Replacing the long-range repulsion in an acyclic C₁₂H₁₄ non-Kekulé diradical by a short-range lower bound

The molecule is C₁₂H₁₄, with the SMILES [CH2]C(=C)C=CC=C([CH2])C=CC=C. Its 12 carbons, numbered in that order, have one π orbital each, and the 11 bonds are 1–2–3, 4–5–6–7–8, 9–10–11–12, 2–4 and 7–9. The Hamiltonian is H = −t Σ hᵢⱼ + U Σ nᵢ↑nᵢ↓ + Σ Vᵢⱼ(nᵢ − 1)(nⱼ − 1), where hᵢⱼ = Σσ (c†ᵢσ cⱼσ + h.c.) hops along a bond. Here t = 2.4 eV and U = 8 eV. The geometry is idealized as flat, with bonds of 1.4 Å and 120° angles; 1–2–4–5, 2–4–5–6, 4–5–6–7, 5–6–7–9, 6–7–9–10, 7–9–10–11 and 9–10–11–12 are trans. The last sum has each pair of atoms once. At r Å apart, Vᵢⱼ is the screened form U/(2√(1 + 0.6117r²)) rounded to 0.01 eV, which at the shortest distances gives 2.70 eV at 1.40 Å, 1.87 eV at 2.42 Å and 1.66 eV at 2.80 Å.

E₀ is the lowest energy of this finite Pariser–Parr–Pople model with 12 π electrons. How much of the repulsion can a short-range model keep, while staying below it as an operator?

Bounds are rounded outwards (lower ones down, upper ones up), and the uniform repulsion W is rounded down. Errors come from the printed numbers.

Up to one-body terms the repulsion is ½Σᵢⱼ Vᵢⱼnᵢnⱼ, with Vᵢᵢ = U. Some of its rows are:
atom 1: 8.00, 2.70, 1.87, 1.87, 1.31, 1.02, 0.82, 0.78, 0.69, 0.59, 0.52, 0.46
atom 2: 2.70, 8.00, 2.70, 2.70, 1.87, 1.31, 1.02, 0.98, 0.82, 0.69, 0.59, 0.52
atom 3: 1.87, 2.70, 8.00, 1.87, 1.66, 1.16, 0.98, 1.02, 0.78, 0.68, 0.58, 0.52
atom 4: 1.87, 2.70, 1.87, 8.00, 2.70, 1.87, 1.31, 1.16, 1.02, 0.82, 0.69, 0.59
atom 5: 1.31, 1.87, 1.66, 2.70, 8.00, 2.70, 1.87, 1.66, 1.31, 1.02, 0.82, 0.69
atom 6: 1.02, 1.31, 1.16, 1.87, 2.70, 8.00, 2.70, 1.87, 1.87, 1.31, 1.02, 0.82

Put xᵢ = nᵢ − 1, so that Σxᵢ = 0; all eigenvalues below are on such neutral vectors. If V − W is positive semidefinite on them, dropping ½x·(V − W)x can only lower the energy. This is Onsager's argument, and it leaves the repulsion W and a one-body potential. The simpler model's ground state, tried in the full H, also gives an upper bound. A uniform on-site W can be as large as V's least eigenvalue, 4.709 eV, whose charge pattern is (−0.002, 0.11, −0.05, −0.14, 0.29, −0.40, 0.65, −0.29, −0.38, 0.25, −0.09, 0.05). With W = 4.7 eV, the dropped term's mean in H's numerical ground state is spread over V's eigenvectors as follows.

eigenvalue v | ⟨x²⟩ along it | ½(v − 4.7)⟨x²⟩
4.709 | 0.5499 | 0.002
4.757 | 0.5085 | 0.014
4.905 | 0.5044 | 0.052
5.091 | 0.4446 | 0.087
5.400 | 0.4114 | 0.144
5.809 | 0.3046 | 0.169
6.131 | 0.2097 | 0.150
6.391 | 0.2024 | 0.171
7.127 | 0.1323 | 0.161
9.461 | 0.0790 | 0.188
12.665 | 0.0285 | 0.114

A small semidefinite program then chooses, for each of three ranges, a W that is positive semidefinite on neutral vectors and makes that mean nearly least, and V − W ⪰ 0 is checked exactly after rounding. The longest-ranged W is not shown. The table has each entry where some W isn't 0.

atom or pair | V | W on-site | W up to one bond
1 | 8.00 | 6.05 | 5.82
2 | 8.00 | 4.18 | 5.45
3 | 8.00 | 5.77 | 6.00
4 | 8.00 | 5.22 | 5.62
5 | 8.00 | 4.24 | 5.18
6 | 8.00 | 5.34 | 5.27
7 | 8.00 | 3.90 | 5.64
8 | 8.00 | 5.61 | 6.07
9 | 8.00 | 5.16 | 5.22
10 | 8.00 | 4.63 | 5.01
11 | 8.00 | 4.56 | 5.86
12 | 8.00 | 5.71 | 6.57
1–2 | 2.70 | 0 | 0.47
2–3 | 2.70 | 0 | 0.52
2–4 | 2.70 | 0 | 0.46
4–5 | 2.70 | 0 | 0.43
5–6 | 2.70 | 0 | 0.28
6–7 | 2.70 | 0 | 0.49
7–8 | 2.70 | 0 | 0.64
7–9 | 2.70 | 0 | 0.48
9–10 | 2.70 | 0 | 0.17
10–11 | 2.70 | 0 | 0.29
11–12 | 2.70 | 0 | 1.03

Each interacting model's energy is certified by Barta's inequality in Lieb's cone of spin-reflection-positive states, in about 14 s. The best determinant found, with Sᶻ = 1, gives −18.776 eV, which is 1.864 eV above the last row's upper bound. Errors are measured from that bound, as shares of this correlation energy.

W | largest eigenvalue of V − W | dropped term's mean in H's state | Σ⟨nᵢ↑nᵢ↓⟩ in the simpler model | E₀ ≥ | E₀ ≤ | lower bound's error
none (Hartree) | 12.67 | 9.184 | degenerate | −32.845 | – | 655%
uniform on-site | 7.97 | 1.252 | 1.85 | −21.995 | −20.523 | 73%
on-site | 7.70 | 0.910 | 1.79 | −21.620 | −20.560 | 53%
up to one bond | 6.23 | 0.484 | 1.75 | −21.148 | −20.613 | 27%
up to two bonds | 3.48 | 0.220 | 1.71 | −20.865 | −20.634 | 12%
all of V | 0.00 | 0.000 | 1.69 | −20.641 | −20.640 | –

Cutting V off in the fluctuations x, while keeping the one-body potential, isn't safe. Taking U alone or U and the bonds' Vᵢⱼ as W leaves least eigenvalues of −3.29 and −3.77 eV in V − W, and gives energies of about −16.857 and −20.417 eV, both above E₀.